Bounds on BHe₂⁷⁺ (isosceles triangle with apex angle 90°, R = 1.5 bohr) carried over from other molecules

Two electrons move in the continuum around fixed nuclei: He(1) and He(2) are each a distance R from B, at an angle of 90°, where R = 1.5. In atomic units Ĥ = h₁ + h₂ + 1/r₁₂, with h = −∇²/2 − 2/r_He(1) − 5/r_B − 2/r_He(2). Energies omit the nuclear repulsion, 2·10/1.5 + 4/2.121 ≈ 15.219. The point group is C2v, with He(1) at (0, 1.06, −0.59), B at (0, 0, 0.47) and He(2) at (0, −1.06, −0.59). How well do certified results for other charges and sizes bound the energy E of its lowest singlet and triplet, with no new integral?

Bounds are rounded outwards (lower ones down, upper ones up), with L/κ and its weighted sum rounded down and the cost of missing charge up. Percentages come from the printed numbers.

Let another molecule have the certified lower bound L, and fit on some of these centres when enlarged κ times. Scaling gives κT − ΣZ/r + 1/r₁₂ ≥ L/κ with its charges Z, where T is the kinetic energy. Averaging over equivalent placings shares those charges out. From a library of solved molecules of comparable charge and size, a linear program picks some, with weights w that use no more repulsion than Ĥ has (Σw ≤ 1), and leave a share t = 1 − Σwκ ≥ 0 of T. If charges totalling z are missing once w is rounded down, they and tT are bounded like a hydrogenic atom, which costs z²/t for singlets and 5z²/(8t) for triplets. Then E is at least Σ wL/κ less that cost. Each row names a molecule, its charges and the centres that it is put on, and κ is the first two centres' distance here over that in the molecule (rounded up if irrational). The linear program is run with molecules of up to two and then three centres, and a run is left out if it closes under a tenth of the remaining gap to the direct upper bound below.

singlets of diatomics | L | κ | Z at He(1) | Z at B | L/κ | w
BBe⁷⁺ (5, 4) on B, He(1) | −27.413 | 1.5/1.5 = 1 | 2 | 5 | −27.413 | 1
weighted sum |  | 1 | 2 | 5 | −27.4130 | 1

No charge is missing, so E ≥ −27.4130. From above, the library's best singlet trial function for this shape, that of BeHeH⁵⁺ (2, 4, 1) on He(1), B, He(2), with κ = 0.75, has T ≤ 13.625, 1/r₁₂ ≤ 2.187 and Σ1/r ≥ 1.008 at He(1), 7.364 at B and 1.003 at He(2), so E ≤ 13.625/0.75² + (2.187 − 2·1.008 − 5·7.364 − 2·1.003)/0.75 ≤ −27.317.

triplets of diatomics | L | κ | Z at He(1) | Z at B | L/κ | w
BBe⁷⁺ (5, 4) on B, He(1) | −25.865 | 1.5/1.5 = 1 | 2 | 5 | −25.865 | 1
weighted sum |  | 1 | 2 | 5 | −25.8650 | 1

No charge is missing, so E ≥ −25.8650.

triplets of up to three centres | L | κ | Z at He(1) | Z at B | L/κ | w
BeHeH⁵⁺ (2, 4, 1) on He(1), B, He(2) | −13.428 | 1.5/2 = 0.75 | 1.5 | 4 | −17.904 | 0.793
B₃¹³⁺ (5, 5, 5) on He(1), B, He(2) | −43.022 | 1.5/1 = 1.5 | 5 | 5 | −28.682 | 0.132
FBe¹¹⁺ (9, 4) on B, He(1) | −61.077 | 1.5/1 = 1.5 | 2 | 9 | −40.718 | 0.073
weighted sum |  | 0.90225 | 1.9955 | 4.489 | −20.9564 | 0.998

With z = 2·0.0045 + 0.511 and t = 0.09775, E ≥ −20.9564 − 1.7290 = −22.6854. From above, the library's best triplet trial function for this shape, that of LiH₂³⁺ (1, 3, 1) on He(1), B, He(2), with κ = 0.6, has T ≤ 5.284, 1/r₁₂ ≤ 0.492 and Σ1/r ≥ 1.062 at He(1)/He(2) and 3.546 at B, so E ≤ 5.284/0.6² + (0.492 − 4·1.062 − 5·3.546)/0.6 ≤ −21.132.

Solving this system directly shows the losses. In brackets is each bound's distance from the direct upper bound, relative to the ionization energy (the ion's ground energy, from a separate trial function, less this level's upper bound: −15.173 + 27.381 = 12.208 for ¹A₁, −15.173 + 21.174 = 6.001 for ³A₁):

spin | direct enclosure | direct, without electron repulsion | carried lower bounds | carried upper bound
singlet | [−27.3814123, −27.3813959] | −30.362 (24%) | −27.4130 (0.26%) | −27.317 (0.53%)
triplet | [−21.175191, −21.174975] | −22.072 (15%) | −25.8650 (78%), −22.6854 (25%) | −21.132 (0.72%)

The carried bounds alone put the triplet at least 4.6316 above the singlet.